Extended Bose–Hubbard model on the simple cubic lattice at fixed chemical potential: moment bootstrap

Each site of the infinite simple cubic lattice holds any number of bosons, n = b†b. A site has 6 neighbours.
H = −Σ_⟨ij⟩ (b_i†b_j + h.c.) + (3/2) Σ_⟨ij⟩ n_i n_j + 15 Σ n_i(n_i − 1) − 7 Σ n_i.
Bound e, the lowest energy per site over all particle numbers.

Bounds and proved ranges are rounded outwards (lower ends down, upper ends up). Gaps come from the rounded bounds.

For a first lower bound, dropping (b_i − b_j)†(b_i − b_j) ≥ 0 and n_i n_j ≥ 0 from every bond leaves 15n(n − 1) − 13n on each site. For n = 0, 1, 2, … this convex function starts 0, −13, 4, 51, so e ≥ −13.

Trial states give the upper bounds −4.45 from a mean-field product with ⟨n⟩ = 0.65 and |⟨b⟩| = 0.62; −4.52 from a product of clusters of 4 sites.

The bootstrap works with the moments of a large periodic lattice's ground state, which stays a ground state when averaged over the space group, complex conjugation and the global phase. Let 1 be a neighbour of site 0, and average over the choices. Then
e = −7⟨n⟩ + 15⟨b†²b²⟩ − 6⟨b₀†b₁⟩ + (9/2)⟨n₀n₁⟩.
Minimizing this under constraints that the ground state obeys gives a lower bound. For any operators O, the matrix ⟨O†O′⟩ is positive (positivity), and ⟨[H, O]⟩ = 0 (stationarity). As no O can lower the energy, the matrix G(O, O′) = ½⟨O†[H, O′] + O′†[H, O]⟩ is positive too (stability). For example,
G(b, b) = 7⟨n⟩ − 30⟨b†²b²⟩ + 6⟨b₀†b₁⟩ − 9⟨n₀n₁⟩
G(b†, b†) = −7 + 62⟨n⟩ + 30⟨b†²b²⟩ − 6⟨b₀†b₁⟩ + 9⟨n₀n₁⟩
G(n, n) = 6⟨b₀†b₁⟩
G(b², b²) = −16⟨b†²b²⟩ − 60⟨b†³b³⟩ + 12⟨b₀†²b₀b₁⟩ − 18⟨b₀†²b₁†b₀²b₁⟩
G(b†b², b†b²) = −23⟨b†²b²⟩ − 83⟨b†³b³⟩ − 30⟨b†⁴b⁴⟩ + 12⟨b₀†²b₀b₁⟩ − 9⟨b₀†²b₁†b₀²b₁⟩ + 6⟨b₀†³b₀²b₁⟩ − 9⟨b₀†³b₁†b₀³b₁⟩
G(b†², b†²) = 32 + 460⟨n⟩ + 376⟨b†²b²⟩ + 60⟨b†³b³⟩ − 24⟨b₀†b₁⟩ + 72⟨n₀n₁⟩ − 12⟨b₀†²b₀b₁⟩ + 18⟨b₀†²b₁†b₀²b₁⟩
G(b, b†b²) = −23⟨b†²b²⟩ − 30⟨b†³b³⟩ + 6⟨b₀†²b₀b₁⟩ − 9⟨b₀†²b₁†b₀²b₁⟩

The first rung is positivity for the operators 1, b₀², b₀³, and b, b† and n on site 0 and its 6 neighbours. Later rungs add stationarity and stability, which grow with the moments in use, and these groups of operators with their adjoints (not counting any that the first rung has):
hops (12 operators): b_i†b_j, n_j on bonds at site 0
far (36 operators): b within two steps
cubics (62 operators): b_i, n_i b_i, n_i b_j, b_i†b_j² on the hops' bonds
pairs (25 operators): b_i², b_i b_j there
quartics (37 operators): b_i†²b_i², b_i†²b_i b_j, n_i n_j there
integers: ⟨O†(n₀ − m)(n₀ − m − 1)O′⟩ is positive, for m = 0…3 and O of degree 2 or less
Each dual certificate is checked in interval arithmetic. Its residual is controlled by a priori bounds ⟨b†ᵏbᵏ⟩ ≤ 1.5, 0.63, 0.23, 0.12, … for k = 1, 2, …, which follow from G(bᵏ, bᵏ) ≥ 0.

Each row keeps the earlier constraints. Where there was a choice, the first column shows the gap that each candidate would leave, and the best was taken. Gaps to −4.52 are relative to the size of the best trial state's hopping energy, which is 2.34.
gap if added | added | moments | largest matrix | e ≥ | gap | seconds (other candidates excluded)
– | first rung | 9 | 8 | −8.51 | 171% | 0.04
– | stationarity and stability | 23 | 8 | −8.51 | 171% | 0.03
hops 79%, far 171%, cubics 38%, pairs 171%, quartics 171%, integers 171% | cubics | 61 | 38 | −5.42 | 38% | 0.1
hops 35%, far 35%, pairs 37%, quartics 36%, integers 38% | hops | 100 | 38 | −5.35 | 35% | 0.09
far 33%, pairs 34%, quartics 27%, integers 33% | quartics | 511 | 57 | −5.15 | 27% | 2
far 24%, pairs 25%, integers 24% | far | 774 | 57 | −5.07 | 24% | 4
pairs 22%, integers 21% | integers | 774 | 57 | −5.01 | 21% | 6
– | pairs | 774 | 57 | −5.00 | 21% | 7
The last rung has 43 stationarity equations. Its gap is 49% without stability, 31% without quartics, 30% without hops, 26% without cubics, 24% without far, 22% without integers and still 21% without pairs or without stationarity.

Some optimal moments of the first and last rungs follow. They are uncertified, and quantities at an optimum use their unrounded values. Extremizing a moment on the last rung, with the energy held below the best trial state's, proves a range for it. A dash marks a first-rung moment that isn't in e, or a range that wasn't calculated.
moment | first rung | last rung | proved range
⟨n⟩ | 0.97 | 0.66 | 0.52 to 0.81
⟨b†²b²⟩ | 0.000 | 0.034 | 0.006 to 0.052
⟨b₀†b₁⟩ | 0.97 | 0.42 | 0.22 to 0.46
⟨n₀n₁⟩ | 0.918 | 0.370 | –
⟨b†³b³⟩ | – | 0.001 | –
At the last optimum, G(b, b†b²)² ≤ G(b, b) G(b†b², b†b²) reads 0.392² ≤ 2.81 × 0.164. The density is strictly between 0 and 1, which excludes a Mott insulator of integer filling. In all, −5.00 ≤ e ≤ −4.52. Fitted to the last rung's moments, the operator A ≈ b₀ + 1.25n₀b₀ − 0.28 Σ_j b_j + 0.15n₀ Σ_j b_j − 0.055 Σ_j n_j b_j has ⟨A†A⟩ = 0.043 before rounding, against 0.66 for its first term alone, so its square is a nearly tight constraint.

With stationarity, stability, cubics, hops and quartics added, at other chemical potentials:
coefficient of Σ n | e ≥ | trial state's e | ⟨n⟩
1/2 | −1.21 | −0.87 | 0.21 to 0.51
−29/2 | −11.24 | −10.44 | 0.73 to 1.03
−22 | −18.43 | −17.90 | 0.90 to 1.12